Two-sided bounds for a Dirac particle in the Tietz potential

In the continuum in three dimensions (ħ = c = 1, unit mass), the radial Dirac equations are G′ + κG/r = (1 + E − V)F and F′ − κF/r = (1 − E + V)G, with V = −0.6/(r(1 + 0.08r)²). The less singular solution is taken at r = 0. Bound the lowest level above −1 for κ = −1 (1s1/2), κ = −2 (2p3/2) and κ = 1 (2p1/2). Errors are relative to the binding energy 1 − E.

Bounds are rounded outwards (lower ones down, upper ones up). Errors come from the printed numbers.

Eliminating F shows that Q = ∫[(G′ + κG/r)²/(1 + E − V) + (1 − E + V)G²] dr vanishes on an eigenfunction. Its denominator is positive for E > −1, as V ≤ 0. Completing the square with any guess y(r) for −F/G gives Q ≥ ∫(1 + y²)(L − E)G² dr, where L = V + (1 − y² + y′ − 2κy/r)/(1 + y²). So E ≥ inf L. Since Q falls as E rises, any G with Q < 0 at a trial energy under 1 puts a level below it (Talman's minimax). Averages are taken in G². From a simple start, and with coefficients from convex optimization, each step adds the term that does best and can be rounded and proved in interval arithmetic, with near ties going to the shorter formula. A few of the others, picked by rank, are compared with it, using unrounded and uncertified optima. The tables give L at a few radii, the lower bound's error, and the time to round and prove it. Errors are measured from the middle of a validated node count's interval.

Take κ = −1 (1s1/2). As V ≥ −0.6/r, E ≥ √(1 − 0.6²) ≥ 0.800 (62%).
1. With y = 1/3, L = V + (8/9 + 2/(3r))/(10/9) ≥ 0.8, tightest at r = ∞.
2. Adding 1/(10 + r) removes over 99.99% of the error. That gain would be 99% as large with e^(−0.1r) and 21% with r/√(0.04 + r²). With y = 0.24954 + 0.83811/(10 + r), y′ + 2y/r = 0.49908/r + 0.83811(20 + r)/(r(10 + r)²) and L ≥ 0.8764588, tightest at r ≈ 0.75 and 3.4.
A node count gives 0.87646502 < E < 0.87646503.
step | L(0.3) | L(0.93) | L(2) | L(3.7) | L(7) | error | time
1 | 0.893 | 0.886 | 0.877 | 0.866 | 0.850 | 62% | 20 ms
2 | 0.8764827 | 0.8764599 | 0.8764626 | 0.8764593 | 0.8765314 | 0.0050% | 0.2 s
G = r e^(−0.68r) has ⟨V⟩ ≈ −0.331522 and ⟨0.68²/(1.8813 − V)⟩ ≈ 0.212732, whose sum is below −0.1187, so E ≤ 0.8813 (3.9%). G = r^0.79 e^(−0.562r) has ⟨V⟩ ≈ −0.35080962 and ⟨(0.21/r + 0.562)²/(1.876486 − V)⟩ ≈ 0.22729524, whose sum is below −0.123514, so E ≤ 0.876486 (0.017%). The Schrödinger equation gives about 0.8940, rest mass included, which these bounds exclude even without the node count.

Take κ = −2 (2p3/2). As V ≥ −0.6/r, E ≥ √(1 − (0.6/2)²) ≥ 0.9539 (2300%).
1. With y = 0.16 − 0.1305r/(10 + r), y′ + 4y/r = 0.64/r − 0.261(25 + 2r)/(10 + r)² and L ≥ 0.998007, tightest at r ≈ 8.5 and 45.
2. Adding r/√(25 + r²) removes 89% of the error. That gain would be 97% as large with r/(4 + r²). With y = 0.15427 − 0.13262r/(10 + r) + 0.00688r/√(25 + r²), y′ + 4y/r = 0.61708/r − 0.26524(25 + 2r)/(10 + r)² + 0.00688(125 + 4r²)/(25 + r²)^(3/2) and L ≥ 0.9980722, tightest at r ≈ 1.9, 9.2 and 33.
3. Adding r/(100 + r²) removes 66% of the error. That gain would be 98% as large with e^(−0.2r). With y = 0.1548 − 0.1304r/(10 + r) + 0.00407r/√(25 + r²) + 0.01716r/(100 + r²), y′ + 4y/r = 0.6192/r − 0.2608(25 + 2r)/(10 + r)² + 0.00407(125 + 4r²)/(25 + r²)^(3/2) + 0.01716(500 + 3r²)/(100 + r²)² and L ≥ 0.9980773, tightest at r ≈ 3.5, 11 and 27.
A node count gives 0.99807993 < E < 0.99807994.
step | L(3) | L(7.8) | L(15) | L(26) | L(50) | error | time
1 | 0.999460 | 0.998011 | 0.998042 | 0.998028 | 0.998008 | 3.8% | 80 ms
2 | 0.9981177 | 0.9980751 | 0.9980803 | 0.9980750 | 0.9980840 | 0.40% | 0.3 s
3 | 0.9980812 | 0.9980797 | 0.9980784 | 0.9980774 | 0.9980940 | 0.14% | 0.4 s
G = r² e^(−0.17r) has ⟨V⟩ ≈ −0.0158219 and ⟨0.17²/(1.99853 − V)⟩ ≈ 0.0143484, whose sum is below −0.00147, so E ≤ 0.99853 (23%). G = r^(3/2) e^(−0.127r) has ⟨V⟩ ≈ −0.01641712 and ⟨(0.5/r + 0.127)²/(1.998177 − V)⟩ ≈ 0.01459336, whose sum is below −0.001823, so E ≤ 0.998177 (5.1%).

Take κ = 1 (2p1/2).
1. With y = −2.1 + 2.166r/(0.5 + r), y′ − 2y/r = 4.2/r − 4.332(1 + 4r)/(1 + 2r)² and L ≥ 0.99128, tightest at r ≈ 4.2 and ∞.
2. Adding 1/(10 + r) removes 99.7% of the error. That gain would be 96% as large with r/(20 + r). With y = −3.072 + 3.10803r/(0.5 + r) + 1.402/(10 + r), y′ − 2y/r = 6.144/r − 6.21606(1 + 4r)/(1 + 2r)² − 1.402(20 + 3r)/(r(10 + r)²) and L ≥ 0.996908, tightest at r ≈ 7.4 and 24.
A node count gives 0.9969223 < E < 0.9969224.
step | L(2) | L(6.1) | L(12) | L(21) | L(40) | error | time
1 | 1.01568 | 0.99300 | 0.99650 | 0.99639 | 0.99477 | 183% | 0.1 s
2 | 0.996946 | 0.996913 | 0.996915 | 0.996909 | 0.996932 | 0.47% | 0.4 s
G = r² e^(−0.2r) has ⟨V⟩ ≈ −0.0211088 and ⟨(3/r − 0.2)²/(1.99787 − V)⟩ ≈ 0.0189777, whose sum is below −0.00213, so E ≤ 0.99787 (31%). G = r^1.29 e^(−0.137r) has ⟨V⟩ ≈ −0.02475962 and ⟨(2.29/r − 0.137)²/(1.996969 − V)⟩ ≈ 0.02172855, whose sum is below −0.003031, so E ≤ 0.996969 (1.5%).

Without the node counts, the best bounds above put E(−2) − E(−1) between 0.12159 and 0.12172, and E(1) − E(−2) between −0.00127 and −0.00110, which fixes the sign of this spin–orbit splitting.